3 + 4 + 2 unequal charges on the sphere S² with the Coulomb repulsion 1/r

9 classical particles lie on the unit sphere in ℝ³: 3 of kind A with charge q = 1, 4 of kind B with charge q = 6 and 2 of kind C with charge q = 10. A pair at chord distance r has the energy qq′ times 1/r. Enclose the lowest total energy E₀.

Bounds are rounded outwards (lower ones down, upper ones up). Unless stated otherwise, gaps come from the printed bounds, and shares of the gap are rounded so that they add up.

With t = x·y = 1 − r²/2, two unit charges have f(t) = 1/(2 − 2t)^(1/2). The zonal polynomials of S² are P₁ = t, P₂ = (3t² − 1)/2, P₃ = (5t³ − 3t)/2, P₄ = (35t⁴ − 30t² + 3)/8, … By the addition theorem, Σ_ij z_i z_j P_k(t_ij) ≥ 0 for any weights z.

First take z = q. Then any h = Σ c_k P_k ≤ f with c₁, c₂, … ≥ 0 gives E₀ ≥ [2209c₀ − 347h(1)]/2, as Σq = 47 and Σq² = 347. That is the Delsarte–Yudin problem for M = 2209/347 ≈ 6.366 equal particles. If their low multipoles vanished, a particle's partners would have Σ t^j = M⟨t^j⟩ − 1, with the uniform average ⟨t^j⟩, that is −1, 1.122, −1, 0.2732, … The best h of degree m touches f at the nodes t of their Gauss or Radau rule, with weights w, and proves 173.5 Σ w f. The table uses the unrounded t and w.
m | t (w) | f(t) | lower bound
1 | −0.186 (5.37) | 0.6492 | 604.4
2 | −1 (1.12), 0.028 (4.25) | 0.5000, 0.7172 | 625.55
3 | −0.902 (1.36), 0.057 (4) | 0.5127, 0.7282 | 627.04

A single h touches f at the same t for all pairs, whatever their charges. Instead give pairs of the kinds a and b their own h_ab = c_ab + Σ G_k[a, b] P_k ≤ f. If the matrices G_k are positive semidefinite, each multipole term T_k = ½ Σ_ij q_i q_j G_k[a_i, a_j] P_k(t_ij) is nonnegative, and E is a constant plus Σ_pairs qq′(f − h_ab) + Σ T_k. A certificate of degree 3, checked in interval arithmetic, is
h_AA = 0.78114 + 0.6556 P₁ + 0.4788 P₂ + 0.3459 P₃
h_AB = 0.82326 + 0.5363 P₁ + 0.2974 P₂ + 0.1249 P₃
h_AC = 0.80719 + 0.4676 P₁ + 0.2133 P₂ + 0.064 P₃
h_BB = 0.79675 + 0.4389 P₁ + 0.1848 P₂ + 0.0452 P₃
h_BC = 0.77319 + 0.3826 P₁ + 0.1325 P₂ + 0.0231 P₃
h_CC = 0.75039 + 0.3336 P₁ + 0.0951 P₂ + 0.0119 P₃
The G_k pass an exact positivity test, with determinants 5.9×10⁻⁹, 2.7×10⁻⁹, 2.0×10⁻⁹. The constant is qq′c_ab for each pair, less ½q² Σ_k G_k[a, a] for each particle:
E₀ ≥ 3 × 0.78114 + 72 × 0.82326 + 60 × 0.80719 + 216 × 0.79675 + 480 × 0.77319 + 100 × 0.75039 − 1.5 × 1.4803 − 72 × 0.6689 − 100 × 0.4406 = 633.87649.

Semidefinite programs give the best certificates. The middle columns are the dual optimum's nearest shell with at least 0.05 partners, as t (partners), and are uncertified.
degree | A around A | A around B | A around C | B around B | B around C | C around C | lower bound | seconds
1 | 0.114 (2) | 0.005 (3) | −0.091 (3) | −0.117 (3) | −0.225 (4) | −0.343 (1) | 606.1 | 0.06
2 | 0.482 (1.73) | 0.327 (2.82) | 0.185 (1.42) | 0.133 (2.18) | −0.047 (3.32) | −0.258 (1) | 629.21 | 0.1
3 | 0.735 (2) | 0.522 (0.99) | 0.308 (2.66) | 0.206 (2.36) | −0.052 (3.06) | −0.307 (0.97) | 633.91 | 0.1
4 | 0.786 (1.12) | 0.505 (1.5) | 0.344 (1.91) | 0.177 (1.71) | −0.027 (3.94) | −0.258 (0.18) | 634.271 | 0.2
7 | 0.009 (0.88) | 0.54 (1.38) | 0.383 (2.25) | 0.178 (1.79) | −0.031 (3.8) | −0.284 (0.13) | 634.623 | 0.5
14 | 0.005 (0.87) | 0.54 (1.38) | 0.383 (2.24) | 0.178 (1.77) | −0.031 (3.82) | −0.285 (0.13) | 634.623 | 0.7

The best of 800 numerical descents (point group C1) has its nearest pairs in these ranges (up to four in a row).
pairs | t (partners) | energy of all such pairs
A around A | 0.49 (0.67), −0.11 (0.67), −0.63 (0.67) | 2.218
A around B | 0.61 to 0.52 (1), −0.41 to −0.48 (0.75), −0.56 to −0.65 (0.75), −0.86 to −0.87 (0.5) | 52.747
A around C | 0.45 to 0.36 (2.5), −0.62 (0.5) | 51.737
B around B | 0.21 to 0.17 (2), 0.1 (0.5), −0.9 (0.5) | 159.189
B around C | 0.04 to −0.06 (2), −0.14 (0.5), −0.3 (0.5), −0.97 (1) | 306.325
C around C | −0.26 (1) | 62.985
So 634.623 ≤ E₀ ≤ 635.201. Relative to the correlation energy (the 295.8 saved over random positions), the gap is 2.8% with a single h of degree 3, and with matrices 9.8% at degree 1, 2.0% at 2, 0.44% at 3, 0.31% at 4, 0.20% at 7 and 0.20% at 14.

From unrounded values, the last gap comes from f − h on BC pairs (19%), T₃ (19%), T₄ (12%), T₅ (10%) and other terms, each no larger (40% in all). In the degree-14 certificate, the top eigenvectors of G₁, G₂, …, times the charges, weight a C 6.9, 4.13, 1.47, −0.55, −1.48, −1.5 times as much as an A, against the charge ratio 10.